How strongly can an electron–hole liquid bind?

Electrons of charge −1 and principal masses 1, 1 and 5 neutralize holes of charge 1 and principal masses 1, 1 and 10, in three dimensions, with Coulomb forces, in Hartree units. Both are fermions, whose numbers of flavours (spins and valleys, electrons first) are (2, 2), (4, 4), (4, 8), (8, 4) or (8, 8). We bound e, the least energy per hole over all numbers of particles.

The ratios of lower to upper bounds come from the printed numbers, and are rounded up.

Freeze one species, and let the other, with ν flavours and density ρ, move among them. By the Lieb–Thirring inequality its kinetic energy is at least K∫ρ^(5/3), with K = 0.3(6π²/(1.456ν))^(2/3)/m, where the geometric mean mass m is 1.71 for electrons and 2.155 for holes. Each step is rounded to the safe side.

Baxter's inequality bounds the whole Coulomb energy by −pΣ1/Dᵢ, Dᵢ being a moving particle's distance to the nearest frozen one, and p = 3. Add and subtract μ for each moving particle. Minimizing over ρ, the well (p/r − μ)₊ around each frozen particle costs at most w/√μ, with w = (π²/2)(0.6/K)^(3/2)p³. So e ≥ −μ − w/√μ.

Flavours | (2, 2) | (4, 4) | (4, 8) | (8, 4) | (8, 8)
electrons move: K | 1.307 | 0.8234 | 0.8234 | 0.5187 | 0.5187
w | 41.45 | 82.88 | 82.88 | 165.8 | 165.8
best μ | 7.55 | 12.0 | 12.0 | 19.0 | 19.0
e ≥ | −22.7 | −36.0 | −36.0 | −57.1 | −57.1
holes move: K | 1.037 | 0.6533 | 0.4115 | 0.6533 | 0.4115
w | 58.64 | 117.3 | 234.6 | 117.3 | 234.6
best μ | 9.51 | 15.1 | 24.0 | 15.1 | 24.0
e ≥ | −28.6 | −45.3 | −71.9 | −45.3 | −71.9

Thomas–Fermi theory keeps the screening. By Teller's theorem its molecules lie above their separate atoms. For an atom of charge z, any screened potential zχ(br)/r with χ(0) = 1 gives E ≥ −1.6π(0.6/K)^(3/2)z^(5/2)I/√b − z²bJ/2, with I = ∫χ^(5/2)dy/√y and J = ∫χ′²dy. The best b turns that into −cz^(7/3)/K.

χ(y) | I, a Beta function | J | c ≤
(1 − y)³, cut at 1 | B(1/2, 17/2) = 0.6169 | 9/5 | 2.329
(1 − y)⁸, cut at 1 | B(1/2, 21) = 0.3891 | 64/15 | 2.283
(1 + y)^(−3) | B(1/2, 7) = 0.6820 | 9/7 | 2.225
(1 + y)^(−5) | B(1/2, 12) = 0.5170 | 25/11 | 2.237

By the Lieb–Oxford inequality, exchange and correlation gain at most 1.64∫ρ^(4/3). A share x of the kinetic energy caps that at 1.64²/(4xK) for each moving particle. So e ≥ −a/(1 − x) − s/x, which at best is −(√a + √s)², with the atoms' a = 2.225/K and s = 0.6724/K. Finally, split H = (T₁ + θV) + (T₂ + (1 − θ)V) to use both kinetic energies. Bounds −A and −B go with the coupling's square, so e ≥ −θ²A − (1 − θ)²B, or −AB/(A + B) at best.

Flavours | (2, 2) | (4, 4) | (4, 8) | (8, 4) | (8, 8)
electrons move: a | 1.703 | 2.703 | 2.703 | 4.290 | 4.290
s | 0.5145 | 0.8167 | 0.8167 | 1.297 | 1.297
e ≥ | −4.09 | −6.50 | −6.50 | −10.4 | −10.4
holes move: a | 2.146 | 3.406 | 5.408 | 3.406 | 5.408
s | 0.6485 | 1.030 | 1.635 | 1.030 | 1.635
e ≥ | −5.16 | −8.19 | −13.0 | −8.19 | −13.0
electrons' θ, by Teller | 0.56 | 0.56 | 0.67 | 0.44 | 0.56
e ≥, both, by Baxter | −12.7 | −20.1 | −24.0 | −25.3 | −31.9
e ≥, both, by Teller | −2.29 | −3.63 | −4.34 | −4.59 | −5.78

From above, distant excitons with a spherical 1s orbital and the direction-averaged reduced mass 30/43 give e ≤ −0.3488. Fermi seas at hole density n give tn^(2/3) − un^(1/3), or −u²/(4t) at best.

Flavours | (2, 2) | (4, 4) | (4, 8) | (8, 4) | (8, 8)
t, kinetic | 3.012 | 1.898 | 1.587 | 1.506 | 1.196
u, exchange | 1.361 | 1.080 | 0.9722 | 0.9662 | 0.8577
e ≤, seas | −0.153 | −0.153 | −0.148 | −0.154 | −0.153
best lower/best upper | 6.57 | 10.5 | 12.5 | 13.2 | 16.6

So the matter is stable, and its binding is known to within a factor that runs from 6.57 to 16.6.